Contact forces on a line: energy bounds for AAAAABB with masses 2 : 1

Particles on a continuous line, at zero total momentum, have H = Σpᵢ²/2mᵢ − Σgᵢⱼ δ(xᵢ − xⱼ), with ħ = 1, masses m_A = 2 and m_B = 1, and couplings g_AA = 1, g_AB = 3 and g_BB = 1. Like particles are bosons. Bound the bottom E of the spectrum of AAAAABB, and test its stability.

Bounds given as decimals are rounded outwards (lower ones down, upper ones up), and decimal values of ε down. Percentages come from the printed numbers.

Pairs. If the kinetic energy is shared out as Σaᵢⱼpᵢⱼ², with pᵢⱼ conjugate to xᵢ − xⱼ, each attractive pair contributes at least −g²/4a. With μ the reduced mass, the naive a = 1/(12μ) drops the pairs' overall motion, and Hall and Post's a = (mᵢ + mⱼ)/(2μΣm) does not. Their optimized version also mixes spectators' momenta into each pᵢⱼ (particles are numbered alphabetically). Percentages are gaps to the best upper bound, relative to its size.
The attractive pairs AA, AB and BB get a = (1/12, 1/8, 1/6) and E ≥ 10 × (−3) + 10 × (−18) − 3/2 = −423/2 (151%), or a = (1/6, 3/16, 1/6) and E ≥ 10 × (−3/2) + 10 × (−12) − 3/2 = −273/2 (62%). With p₁₂ = (p₁ − p₂)/2, p₁₆ = (p₁ − p₆)/2 + (1/74)(p₂ + p₃ + p₄ + p₅) + (5/74)p₇ and p₆₇ = (p₆ − p₇)/2, the shares can be a = (0.09377, 0.2805, 0.09637), rounded down, and E ≥ −109.47 (30%).

Orderings. Cut space into the orderings of the particles, and split each contact's g into shares y and y′ for the two orderings that meet there. In one ordering, give the particles numbers u that step up by y from left to right. Completing the squares |∂ᵢΨ + 2mᵢuᵢΨ|², with Σmu shifted to 0, absorbs those shares and leaves the energy ε = −2[Σmu² − (Σmu)²/Σm], so E ≥ min ε. One choice is y = g/2. Another is Barta's, 2mᵢuᵢ = −∂ᵢ ln ψ for ψ = exp(−Σκᵢⱼ|xᵢ − xⱼ|) with κ = μg, and then ε is ψ's local energy. Mirror images are counted together.
Here κ = 1 (AA), 2 (AB) and 1/2 (BB).
ordering | ε for y = g/2 | 2mu from ψ | its ε
AAAAABB | −851/24 | −8, −6, −4, −2, 0, 19/2, 21/2 | −521/4
AAAABAB | −89 | −8, −6, −4, −2, 11/2, 4, 21/2 | −417/4
AAAABBA | −577/8 | −8, −6, −4, −2, 11/2, 13/2, 8 | −329/4
AAABAAB | −793/8 | −8, −6, −4, 3/2, 2, 4, 21/2 | −361/4
AAABABA | −313/2 | −8, −6, −4, 3/2, 2, 13/2, 8 | −273/4
AAABBAA | −2171/24 | −8, −6, −4, 3/2, 5/2, 6, 8 | −233/4
AABAAAB | −187/2 | −8, −6, −5/2, 0, 2, 4, 21/2 | −353/4
AABAABA | −1153/8 | −8, −6, −5/2, 0, 2, 13/2, 8 | −265/4
AABABAA | −179 | −8, −6, −5/2, 0, 5/2, 6, 8 | −225/4
ABAAAAB | −577/8 | −8, −13/2, −2, 0, 2, 4, 21/2 | −393/4
ABAAABA | −116 | −8, −13/2, −2, 0, 2, 13/2, 8 | −305/4
BAAAAAB | −35 | −21/2, −4, −2, 0, 2, 4, 21/2 | −481/4
Halving is limited by AABABAA, where u = (0, 1/2, 2, 7/2, 5, 13/2, 7) and E ≥ −2[473/2 − 42²/12] = −179 (113%). Barta's choice is limited by AAAAABB, and gives E ≥ −521/4 (55%).

Best shares. Maximizing min ε, with y + y′ ≥ g at each contact, is a convex problem, whose solution is rounded here. The last column compares its multipliers with the orderings' probabilities in the best one-term trial state, each rounded so that they add up to 1.
ordering | y | ε | probability
AAAAABB | 0.5, 0.5, 0.5, 0.5, 3.5, 0.5 | −85.46 | 0.094 / 0.077
AAAABAB | 0.5, 0.5, 0.5, 2.48, −0.5, 2.92 | −85.25 | 0.099 / 0.087
AAAABBA | 0.5, 0.5, 0.5, 2.71, 0.5, 0.08 | −85.56 | 0.080 / 0.087
AAABAAB | 0.5, 0.5, 1.51, 0.52, 0.5, 3.07 | −85.20 | 0.103 / 0.097
AAABABA | 0.5, 0.5, 1.69, 0.29, 2.03, −0.07 | −85.42 | 0.085 / 0.097
AAABBAA | 0.5, 0.5, 1.85, 0.5, 0.97, 0.5 | −85.42 | 0.077 / 0.096
AABAAAB | 0.5, 0.57, 1.49, 0.5, 0.5, 3.17 | −85.30 | 0.107 / 0.102
AABAABA | 0.5, 0.71, 1.31, 0.5, 2.18, −0.17 | −85.25 | 0.090 / 0.102
AABABAA | 0.5, 0.82, 1.15, 1.15, 0.82, 0.5 | −85.15 | 0.041 / 0.051
ABAAAAB | −0.34, 2.43, 0.5, 0.5, 0.5, 3.24 | −85.38 | 0.113 / 0.102
ABAAABA | −0.24, 2.29, 0.5, 0.5, 2.29, −0.24 | −85.16 | 0.048 / 0.051
BAAAAAB | 3.34, 0.5, 0.5, 0.5, 0.5, 3.34 | −85.35 | 0.063 / 0.051
So E ≥ −85.56, and with six decimals in y, E ≥ −85.33 (1.3%, 0.1 s).

Upper bounds. The state exp(−Σ c × gap between neighbours) is continuous if each rate c depends only on the two groups that the gap separates, and an ordering then has weight Π1/c, as does its mirror image.
Barta's ψ has c = 8 (A|AAAABB), 21/2 (B|AAAAAB), 14 (AA|AAABB), 29/2 (AB|AAAAB), 20 (BB|AAAAA), 18 (AAA|AABB), 33/2 (AAB|AAAB) and 20 (ABB|AAAA), and the weighted mean of its ε gives E ≤ −81.91. Rates (9.1, 9.1, 15, 15, 17, 19, 18, 20) give −83.70, and a sum of six such terms gives −84.21 (12 s).

Result. The same method bounds the fragments, whose energies are the break-up thresholds. For the whole cluster, −85.33 ≤ E ≤ −84.21. The thresholds obey E(AAAABB) ≥ −57.91, E(AAAAAB) ≥ −43.20, E(AAABB) + E(AA) ≥ −36.55 and E(AAAAB) + E(AB) ≥ −31.04, and the rest are no lower than the last, so AAAAABB is stable by at least 26.